N-representability conditions along a potential curve: starting from 6 electrons in 5 orbitals of the singlet C=CO[N] with its O–N bond stretched to 1.70 Å

We compare three geometries.
A. The singlet C₂H₃NO (SMILES C=CO[N], with its heavy atoms numbered from the left), with its O–N bond stretched from 1.26 to 1.70 Å. It lies in the xy plane.
B. The singlet C₂H₃NO, with its O–N bond stretched from 1.26 to 2.00 Å. It lies in the xy plane.
C. The singlet C₂H₃NO, with its O–N bond stretched from 1.26 to 2.40 Å. It lies in the xy plane.

We keep 6 electrons in 5 localized RHF/cc-pVDZ orbitals, and freeze the other 24. Filled in the mean field: 1 = p(N), 2 = pz(O), 3 = σ(O–N). Empty: 4 = σ*(O–N), 5 = pz(N).

H = Σ h_pq E_pq + ½ Σ (pq|rs)(E_pq E_rs − δ_qr E_ps), where E_pq = a_p†a_q + b_p†b_q, and a and b annihilate up and down electrons. Our bounds are for this finite model, defined by these rounded integrals, with h_pq = h_qp, (pq|rs) = (qp|rs) = (rs|pq) and all others zero. All energies are in millihartree. H leaves out the nuclear repulsion and the frozen electrons' energy, which change with the geometry, so only the gaps can be compared between geometries. Each integral is given at A/B/C.
h11 = −2658/−2515/−2381, h22 = −2912/−2770/−2644, h33 = −3296/−2897/−2610, h44 = −2822/−2680/−2536, h55 = −2681/−2534/−2397, h13 = 7/7/6, h14 = −2/−2/−1, h25 = 23/18/11, h34 = −114/−127/−133
(11|11) = 702/707/709, (11|22) = 295/249/209, (11|33) = 443/403/369, (11|44) = 543/514/484, (11|55) = 629/641/645, (22|22) = 701/732/746, (22|33) = 558/521/491, (22|44) = 484/451/421, (22|55) = 325/259/211, (33|33) = 652/555/490, (33|44) = 597/528/477, (33|55) = 454/408/373, (44|44) = 636/578/527, (44|55) = 552/521/490, (55|55) = 696/720/728
(12|12) = 2/0/0, (13|13) = 16/14/13, (14|14) = 28/25/23, (15|15) = 35/36/36, (23|23) = 34/26/22, (24|24) = 19/17/16, (25|25) = 40/12/2, (34|34) = 201/208/220, (35|35) = 15/13/13, (45|45) = 29/26/24
(11|13) = −3/−3/−2, (11|14) = 2/2/1, (11|25) = 67/38/16, (11|34) = −154/−171/−189, (22|13) = −1/−2/−1, (22|25) = −95/−59/−26, (22|34) = 173/200/220, (33|13) = −1/−1/−1, (33|25) = −27/−15/−7, (33|34) = 77/72/71, (44|13) = −3/−2/−2, (44|14) = 1/1/0, (44|25) = 6/2/0, (44|34) = −22/−24/−25, (55|13) = −3/−3/−2, (55|14) = 2/1/1, (55|25) = 74/45/18, (55|34) = −143/−171/−192
(12|15) = 7/4/1, (13|14) = −20/−18/−17, (13|34) = 1/0/0, (14|25) = 1/0/0, (14|34) = −1/−1/−1, (23|24) = 21/19/18, (23|35) = 2/1/1, (23|45) = −13/−6/−2, (24|35) = −8/−3/−1, (25|34) = −73/−42/−18, (35|45) = −18/−18/−17

We want one set of conditions that bounds the energy E of the lowest singlet well at all three geometries. Which are needed where? The variational 2-RDM (two-electron reduced density matrix) lower bound, or bootstrap, is a semidefinite program. Its unknowns are the one- and two-body moments (expectation values), and it minimizes ⟨H⟩ under conditions that the true state meets. The moments that it finds, the minimizer, need not be those of any state. They can be taken real, and averaged over spin rotations and the changes of orbitals' signs that leave H unchanged. We start with the sum rules ⟨N⟩ = 6, ⟨E_pq N⟩ = 6⟨E_pq⟩ and ⟨S²⟩ = 0, and with ⟨O†O⟩ ≥ 0 for every O that removes two electrons (the P condition), adds two (Q) or moves one (G). At each step we try further conditions, going on to larger ones, up to a limit, if none gains much. We shortlist them by their results, and from that list keep the cheapest that lowers the largest gap at least two thirds as much as the best.

For orbital 1, say, α1 = a1†a1, β1 = b1†b1, α1′ = 1 − α1, n1 = E11, m1 = 2 − n1, q1 = n1 − 1, S1 is its spin, and s1 and d1 project on single and double occupation. Numbers are computed in floating point unless they are called proved. Proved bounds are rounded outwards. Unproved energies and gains can be off by 1 in their last digit, as we round them so that they add up. Working uses the printed numbers, an expectation value given without working uses the unrounded moments, and a 0 may be a small number rounded.

The upper bounds come from trial states. Their main configurations are given as the number of electrons in each orbital, with their weights rounded down.
At A, the lowest singlet eigenvector is at −10673.305, with 22200 76.9%, 02202 15.1%, 21111 2.2%, 21201 2.2%, 22020 2.1%, 02022 0.57%.
At B, the lowest singlet eigenvector is at −9860.254, with 22200 58.1%, 02202 29.6%, 22020 5.0%, 02022 2.9%, 21111 1.7%, 21201 1.5%.
At C, the lowest singlet eigenvector is at −9264.815, with 12201 78.0%, 12021 19.7%, 12111 1.3%, 11112 0.35%, 11202 0.23%, 11022 0.09%.

Step 1. P, Q and G leave gaps of 2.796, 1.546 and 0.479.

We look at A. We show a few of the moments, rounded, in units of 10⁻⁴. We mostly pick ones that differ a lot from the trial state's, or that a test below depends on.
moment | meaning | trial state | minimizer
d4 | σ*(O–N) doubly occupied | 300 | 338
m2 | holes in pz(O) | 537 | 644
S2·S3 | spin correlation of pz(O) and σ(O–N) | −30 | −71
S2·S4 | spin correlation of pz(O) and σ*(O–N) | 25 | 47
S3·S4 | spin correlation of σ(O–N) and σ*(O–N) | −175 | −186
E43 | an electron from σ(O–N) to σ*(O–N) | 255 | 314
E42E53 | electrons from pz(O) to σ*(O–N) and from σ(O–N) to pz(N) | −943 | −711
Against the trial state, the minimizer changes the terms of H that move no electrons by +7.30. Among the others, it saves most on moving two electrons from pz(O) and σ(O–N) to σ*(O–N) and pz(N) (−2.89), then an electron from σ(O–N) to σ*(O–N) (−2.79), then a pair from σ(O–N) to σ*(O–N) (−1.99).

To find the numbered tests, we scan thousands of simple inequalities at the minimizer, and pick a few that it breaks, favouring short ones with a large estimated gain.

(1) W = 5 S3·S4 − 3 S2·S4 vanishes unless σ*(O–N) has an unpaired electron. If only orbital 3 has one too, W ≥ −15/4, and if only 2 has, W ≥ −¾. If both have, W is ½ in the quartet and −4 or 3 in the doublets. So W ≥ −4 s4.
⟨4 s4 + 5 S3·S4 − 3 S2·S4⟩ = 4(216) + 5(−186) − 3(47) = −207, which is impossible. The trial state gives 8.6.

(2) X = β3′ + α4 − β4 takes integer values, so X(X − 1) ≥ 0.
⟨½X(X − 1)⟩ = ⟨β4 + β3′α4 − β3′β4 − α4β4⟩ = 445 + 300 − 424 − 338 = −17, which is impossible. The trial state gives 3.3. Mixing in 17/20.3 ≈ 84% of the trial state would repair it, so alone it can close at most that much of the gap.

We look at B.
moment | meaning | trial state | minimizer
m1 | holes in p(N) | 6608 | 6223
m1m3 | holes in p(N) times holes in σ(O–N) | 1244 | 154
m3n5 | holes in σ(O–N) times electrons in pz(N) | 1466 | 379
S1·S5 | spin correlation of p(N) and pz(N) | 0 | −102
E43 | an electron from σ(O–N) to σ*(O–N) | −216 | −120
Against the trial state, the minimizer changes the terms of H that move no electrons by +6.07. Among the others, it saves most on moving an electron from σ(O–N) to σ*(O–N) (−6.34), then two electrons from pz(O) and σ(O–N) to σ*(O–N) and pz(N) (−2.94), then a pair from p(N) to σ*(O–N) (−2.43).

(3) The spin of pz(N) can couple to p(N) only while that holds one electron, and S1·S5 is −¾ in a singlet and ¼ in a triplet. So S1·S5 ≥ −¾ s1.
⟨¾ s1 + S1·S5⟩ = ¾(97) + (−102) = −29.25, which is impossible. The trial state gives 2.

We look at C.
moment | meaning | trial state | minimizer
s1 | p(N) singly occupied | 9998 | 9256
q1m3 | excess electrons in p(N) times holes in σ(O–N) | −1 | 1971
q1n4 | excess electrons in p(N) times electrons in σ*(O–N) | −3 | 1894
E43 | an electron from σ(O–N) to σ*(O–N) | −668 | −596
E41² | a pair from p(N) to σ*(O–N) | 0 | −532
Against the trial state, the minimizer changes the terms of H that move no electrons by +5.82. Among the others, it saves most on moving an electron from σ(O–N) to σ*(O–N) (−5.97), then a pair from p(N) to pz(N) (−2.01).

(4) An orbital that is empty or doubly occupied acts as a spin ½ (Anderson's pseudospin), which adding a pair flips. W = ¼[(n1 − 1)(n4 − 1) − (E14² + E41²)] is a product of the pseudospins of p(N) and σ*(O–N). It is ¼ or −¾ if neither is singly occupied, and otherwise 0. So W ≤ ¼(1 − s1).
⟨¼(1 − s1) − W⟩ = ⟨¼ + ¼ q1 − ¼ s1 − ¼ q1n4 + ½ E41²⟩ = 2500 + ¼(268) − ¼(9256) − ¼(1894) + ½(−532) = −486.5, which is impossible. The trial state gives 0.9.

Erdahl's T1 condition is ⟨O†O + OO†⟩ ≥ 0 for any sum O of products of three annihilators. The three-body terms cancel. T2 is like T1, but for products of a creator followed by two annihilators. Braces limit O to some orbitals. Three sets in braces give the orbitals for each of O's three factors. Doublet or quartet limits O to that spin. We can ask that a few orbitals have a positive reduced density matrix, with only the electron numbers and spins that the other orbitals can complete. Its higher moments are new unknowns, shared with any other condition on those orbitals.
A condition's cost is its number of Lagrange multipliers: one for an equation or inequality, and r(r + 1)/2 for each spin block with r rows, which makes 1000 for P, Q and G. Its gain is the rise in the bound when we add it and solve again.
To search for good orbitals for a type of condition, we estimate the gains of many choices at one geometry, solve with up to three of the most promising, and list the best at that geometry. Other candidates may just take the orbitals of a numbered test. In all we solve with 22 conditions, and list 13.
condition | cost | gain at A | gain at B | gain at C | largest gap
(2) alone | 1 | 0.141 | 0.069 | 0.003 | 2.655
(3) alone | 1 | 0.001 | 0.010 | 0.000 | 2.795
(4) alone | 1 | 0.000 | 0.000 | 0.068 | 2.796
T1 on {4,5} | 3 | 0.000 | 0.000 | 0.061 | 2.796
density matrix of {3,4} | 15 | 0.145 | 0.078 | 0.005 | 2.651
density matrix of {1,4} | 15 | 0.000 | 0.000 | 0.088 | 2.796
(3) for every choice of orbitals | 20 | 0.141 | 0.079 | 0.024 | 2.655
T1 on {1,3,4} | 37 | 0.050 | 0.038 | 0.177 | 2.746
T2 on {4,5}†{3}{4,5} | 46 | 0.374 | 0.095 | 0.041 | 2.422
(1) for every choice of orbitals | 60 | 0.301 | 0.087 | 0.042 | 2.495
density matrix of {2,3,4} | 91 | 0.527 | 0.240 | 0.069 | 2.269
density matrix of {3,4,5} | 91 | 0.551 | 0.353 | 0.156 | 2.245
doublet T1 on {1,3}{4,5}{3,4,5} | 105 | 0.077 | 0.100 | 0.084 | 2.719
We keep T2 on {4,5}†{3}{4,5}, and the gaps become 2.422, 1.451 and 0.438.

Step 2. The largest gap is at A.
moment | meaning | trial state | minimizer
m2 | holes in pz(O) | 537 | 639
m1m3 | holes in p(N) times holes in σ(O–N) | 246 | 42
m3n5 | holes in σ(O–N) times electrons in pz(N) | 509 | 318
E43 | an electron from σ(O–N) to σ*(O–N) | 255 | 305
E52E43 | electrons from pz(O) to pz(N) and from σ(O–N) to σ*(O–N) | 2535 | 2711

We solve with 21 conditions, and list 7.
condition | cost | gain at A | gain at B | gain at C | largest gap
T1 on {2,4,5} | 37 | 0.014 | 0.000 | 0.072 | 2.408
T2 on {2,5}†{2}{1,3,4} | 99 | 0.106 | 0.010 | 0.000 | 2.316
T1 on {3,4}{4,5}{2,4,5} | 101 | 0.036 | 0.011 | 0.087 | 2.386
T1 on {2,3,4,5} | 220 | 0.091 | 0.069 | 0.099 | 2.331
T2 on {2,4,5}†{2,4}{3,4} | 276 | 0.229 | 0.055 | 0.023 | 2.193
quartet T2 on {1,2,3,4,5}†{1,4,5}{3,4,5} | 465 | 0.500 | 0.422 | 0.269 | 1.922
density matrix of {2,3,4,5} | 475 | 2.153 | 1.213 | 0.327 | 0.269
We keep the density matrix of {2,3,4,5}, and the gaps become 0.269, 0.238 and 0.111.

T2′ extends T2 by letting each of its two squares add its own single annihilators, on any of the same orbitals, to O.
The non-parallelity error, the largest gap less the smallest, has gone from 2.317 to 0.158. For comparison, P, Q and G would leave 1.698, 0.785 and 0.114 with all of T1 at a cost of 875, or 0.151, 0.053 and 0.002 with all of T2′ at a cost of 10455.

For the conditions that we kept, the Lagrange multipliers write H as a constant plus terms with nonnegative expectation values (a sum-of-squares certificate, too long to print). Rounding them and the trial states, checking in exact arithmetic and rounding the result outwards proves −10673.575 ≤ E(A) ≤ −10673.305, −9860.492 ≤ E(B) ≤ −9860.253 and −9264.926 ≤ E(C) ≤ −9264.814.
Evaluating the certificate in the trial state shows where the remaining gap at A is, rounded so as to add up: 0.060 in P, 0.085 in Q, 0.103 in G and 0.021 in the density matrix of {2,3,4,5}. The other condition has under 0.001.